He₂³⁺ at a bond length of 10, lowest πg state: a lower bound from the local energy, built term by term

An electron moves around two fixed nuclei on the z axis: A, of charge 2, at z = −5, and B, of charge 2, at z = 5. Its distances are a from A and b from B. E is the lowest level with angular momentum 1 about the z axis that is odd in z. In atomic units, without the constant Coulomb energy between A and B,
  H = −∇²/2 + V, with V = −2/a − 2/b.
A large variational calculation gives E ≈ −0.697506 (computed), and the continuum for this symmetry starts at 0. The task is to prove a lower bound without a basis set.

The configurations are |a − b| ≤ 10 ≤ a + b. Let c = (a² + b² − 100)/(2ab), the cosine of the angle between the directions to A and B. Also z = (a² − b²)/20. The lowest state is unique and has no nodes beyond those that its symmetry forces, so it is χ times a function of a and b that is symmetric in a and b, where χ = (x + iy)z. As ∇²χ = 0, ∇²(χf) = χΔf, where Δf = ∇²f + 2∇χ·∇f/χ. Then
  |∇a|² = 1, |∇b|² = 1, ∇a·∇b = c, Δa = 10/(az) + 6/a, Δb = 6/b − 10/(bz).

The local energy of φ = χ exp(−S) is
  W = Hφ/φ = V + ΔS/2 − |∇S|²/2.
For any state ψ of this form, integration by parts gives ⟨ψ|H − W|ψ⟩ = ∫|∇ψ − ψ∇φ/φ|²/2 ≥ 0, so E ≥ inf W (Barta's inequality). Here S must be finite inside the region. It may have cusps, but no kink across a surface, which would add a delta function to W. W is concave in the coefficients of S, so optimizing them is a convex problem with one constraint for each configuration, and only a few constraints are active. Adding a multiple of f to S changes W at the rate Δf/2 − ∇S·∇f. It can raise the best bound by at most its coefficient times the sum of these rates, weighted by the active constraints' Lagrange multipliers. Limits are for ε → 0⁺. Where W diverges, the constraint is that its leading coefficient is not negative, and the rates are those of that coefficient. The rates use the printed coefficients. Multipliers and optimized values are only computed. The multipliers add up to 1, apart from those where W diverges, and negligible ones are left out. “Proved” means that W ≥ the bound, with its denominators cleared, was verified rigorously for all configurations by Bernstein subdivision. Proved bounds are rounded down, and the gaps and their percentages come from the bounds and E as printed.

Start with S = α(a + b), for which
  W = 5α/(az) − 5α/(bz) + (3α − 2)/a + (3α − 2)/b − α² − α²c.
With α = 1, E ≥ −2 is proved, which leaves a gap of 1.3 to the computed E.
At the optimum, the active constraints are:
  (1) a = 1/ε + 10, b = 1/ε (far away, on the axis, on the side of B): W → −2α², multiplier 1
  (2) a = 10 + ε, b = ε (at B): εW → 2α − 2, multiplier 2

Each new term comes from a scan of simple ones, with constants sized from the variational wave function. Every candidate in turn is added, with all the coefficients roughly optimized, and one is picked by how much of the gap it closes, with a penalty for a long Δf. The other candidates shown are sampled afterwards, favouring those that gain, but leaving out any that beat it or nearly tie. Pairs of the candidates shown are tried too, though some may be skipped. A pair is kept only if it looks clearly better than those tried that include the term picked and have no tiny coefficient. The search also tries dropping a term that it added earlier, or changing any constant in it. These tries are reported only when they are adopted.

Round 1. About 35 candidates are tried for a term βf, including these:
  f = ln(5 + a) + ln(5 + b), Δf = 10/(az(5 + a)) + 6/(a(5 + a)) − 1/(5 + a)² − 10/(bz(5 + b)) + 6/(b(5 + b)) − 1/(5 + b)².
  f = ln(30 + ab), Δf = −5(1800 − 42a² + 40ab − 42b² − a³b − ab³)/(ab(30 + ab)²).
  f = (a − b)², Δf = 20a/(bz) − 20b/(az) + 28 − 12a/b − 12b/a − 4c.
  f = ln(2 + a) + ln(2 + b), Δf = 10/(az(2 + a)) + 6/(a(2 + a)) − 1/(2 + a)² − 10/(bz(2 + b)) + 6/(b(2 + b)) − 1/(2 + b)².
  f = a² + b², Δf = 28. It makes ε²W → −8β² at a = 1/ε + 10, b = 1/ε, so β = 0.
  f = (a − b)⁶, Δf = 6(700 − 11a² + 22ab − 11b²)(a − b)⁴/(ab).
With all the coefficients optimized again:
  f | rates at (1), (2) | weighted sum | best β | bound
  ln(5 + a) + ln(5 + b) | 0, 0.4 | 0.8 | 9.1 | −0.79
  ln(30 + ab) | 0, 0.67 | 1.3 | 3.8 | −0.82
  (a − b)² | 0, −40 | −80 | −0.022 | −0.75
  ln(2 + a) + ln(2 + b) | 0, 1 | 2 | 4.0 | −0.84
  (a − b)⁶ | 0, −1200000 | −2400000 | −0.0000010 | −0.89
Keep (a − b)², so that S = α(a + b) + β(a − b)².
With β = −0.022 and α = 0.611, E ≥ −0.752 is proved, which leaves a gap of 0.054.
At the optimum, the active constraints are:
  (1) a = 44, b = 34 (on the axis, on the side of B): W = −2α² + 2269α/14586 − 50β/187 − 39/374, multiplier 0.53
  (2) a = 9.16, b = 0.84 (between A and B, on the side of B): multiplier 0.47
Constraint (1) lies on a = 10 + b, where
  W = (3α − 60β − 2)/b − 2α² + (3α + 60β − 2)/(10 + b) + 5(α + 20β)/((10 + b)(5 + b)) + 5(20β − α)/(b(5 + b)).

Round 2. About 35 candidates are tried for a term γf, including these:
  f = ln(a² + b²), Δf = 20(20 + a² + b²)/(a² + b²)².
  f = ab/(30 + a + b).
  f = ln(5 + a + b), Δf = 10/(az(5 + a + b)) − 10/(bz(5 + a + b)) + 6/(a(5 + a + b)) + 6/(b(5 + a + b)) − 2(1 + c)/(5 + a + b)².
  f = 1/(a + b), Δf = −4/(ab(a + b)).
With all the coefficients optimized again:
  f | rates at (1), (2) | weighted sum | best γ | bound
  ln(a² + b²) | −0.058, 0.29 | 0.11 | 0.60 | −0.730
  ab/(30 + a + b) | −0.53, 0.31 | −0.14 | −0.75 | −0.717
  ln(5 + a + b) | −0.028, 0.17 | 0.065 | 1.2 | −0.717
  1/(a + b) | 0.00038, −0.026 | −0.012 | −3.3 | −0.716
Keep 1/(a + b), so that S = α(a + b) + β(a − b)² + γ/(a + b).
With γ = −3.2, β = −0.021 and α = 0.593, E ≥ −0.7166 is proved, which leaves a gap of 0.019.
At the optimum, the active constraints are:
  (1) a = 9.96, b = 1.68 (on the side of B): multiplier 0.86
  (2) a = 15, b = 7 (on the side of B): multiplier 0.14

Round 3. About 25 candidates are tried for a term δf, including these:
  f = ln(20 + a²) + ln(20 + b²), Δf = 20/(z(20 + a²)) + 14/(20 + a²) − 4a²/(20 + a²)² − 20/(z(20 + b²)) + 14/(20 + b²) − 4b²/(20 + b²)².
  f = 1/(a² + b²), Δf = −4(200 + 3a² + 3b²)/(a² + b²)³.
  f = ln(200 + (a − b)²), Δf = 10(300 + a² − 2ab + b²)(40 − a² + 2ab − b²)/(ab(200 + a² − 2ab + b²)²).
  f = ln(2 + a) + ln(2 + b).
  f = (a − b)⁶.
  f = ab/(30 + ab), Δf = −30(9000 − 210a² + 100ab − 210b² − 3a³b − 3ab³)/(ab(30 + ab)³).
The rates are left out, because not all their weighted sums are reliable.
With all the coefficients optimized again:
  f | best δ | bound
  ln(20 + a²) + ln(20 + b²) | 0.18 | −0.7154
  1/(a² + b²) | 33 | −0.7144
  ln(200 + (a − b)²) | −5.6 | −0.6995
  ln(2 + a) + ln(2 + b) | −0.13 | −0.7159
  (a − b)⁶ | 0.00000013 | −0.7053
  ab/(30 + ab) | −0.27 | −0.7149
Keep ln(200 + (a − b)²), so that S = α(a + b) + β(a − b)² + γ/(a + b) + δ ln(200 + (a − b)²).
With δ = −5.6, γ = −3.1, β = −0.00058 and α = 0.5846, E ≥ −0.6997 is proved, which leaves a gap of 0.0022.
At the optimum, the active constraints are:
  (1) a = 9.54, b = 2.07 (on the side of B): multiplier 0.71
  (2) a = 13.4, b = 5.9 (on the side of B): multiplier 0.18
  (3) a = 10.8, b = 0.8 (on the axis, on the side of B): multiplier 0.11

Round 4. About 25 candidates are tried for a term ηf, including these:
  f = a/(5 + a) + b/(5 + b), Δf = 10/(az(5 + a)) + 6/(a(5 + a)) − 10/(z(5 + a)²) − 8/(5 + a)² + 2a/(5 + a)³ − 10/(bz(5 + b)) + 6/(b(5 + b)) + 10/(z(5 + b)²) − 8/(5 + b)² + 2b/(5 + b)³.
  f = (a − b)⁶.
  f = ln(a² + b²).
  f = ln(20 + (a − b)²), Δf = 10(1200 − 8a² + 16ab − 8b² − a⁴ + 4a³b − 6a²b² + 4ab³ − b⁴)/(ab(20 + a² − 2ab + b²)²).
With all the coefficients optimized again:
  f | rates at (1), (2), (3) | weighted sum | best η | bound
  a/(5 + a) + b/(5 + b) | −0.011, −0.045, 0.17 | 0.0028 | no gain (meaning under about 1% of what is left to gain)
  (a − b)⁶ | 150000, 36000, −1400000 | −41000 | −0.000000053 | −0.69810
  ln(a² + b²) | 0.0554, −0.126, −0.141 | 0.0011 | no gain
  ln(20 + (a − b)²) | 0.044, 0.010, −0.39 | −0.0099 | −0.13 | −0.69842
Keep (a − b)⁶, so that S = α(a + b) + β(a − b)² + γ/(a + b) + δ ln(200 + (a − b)²) + η(a − b)⁶.
With η = −0.00000005, δ = −7.43, γ = −3.1, β = 0.006904 and α = 0.5838, E ≥ −0.69812 is proved, which leaves a gap of 0.00061.

In all, S = 0.5838(a + b) + 0.006904(a − b)² − 3.1/(a + b) − 7.43 ln(200 + (a − b)²) − 0.00000005(a − b)⁶
gives E ≥ −0.69812. The gap is 0.047% of the first one, and 0.088% of the binding energy. Optimized, all the terms give −0.69810, and leaving out one that was added earlier would give:
  without (a − b)²: −0.69934
  without 1/(a + b): −0.729
  without ln(200 + (a − b)²): −0.7053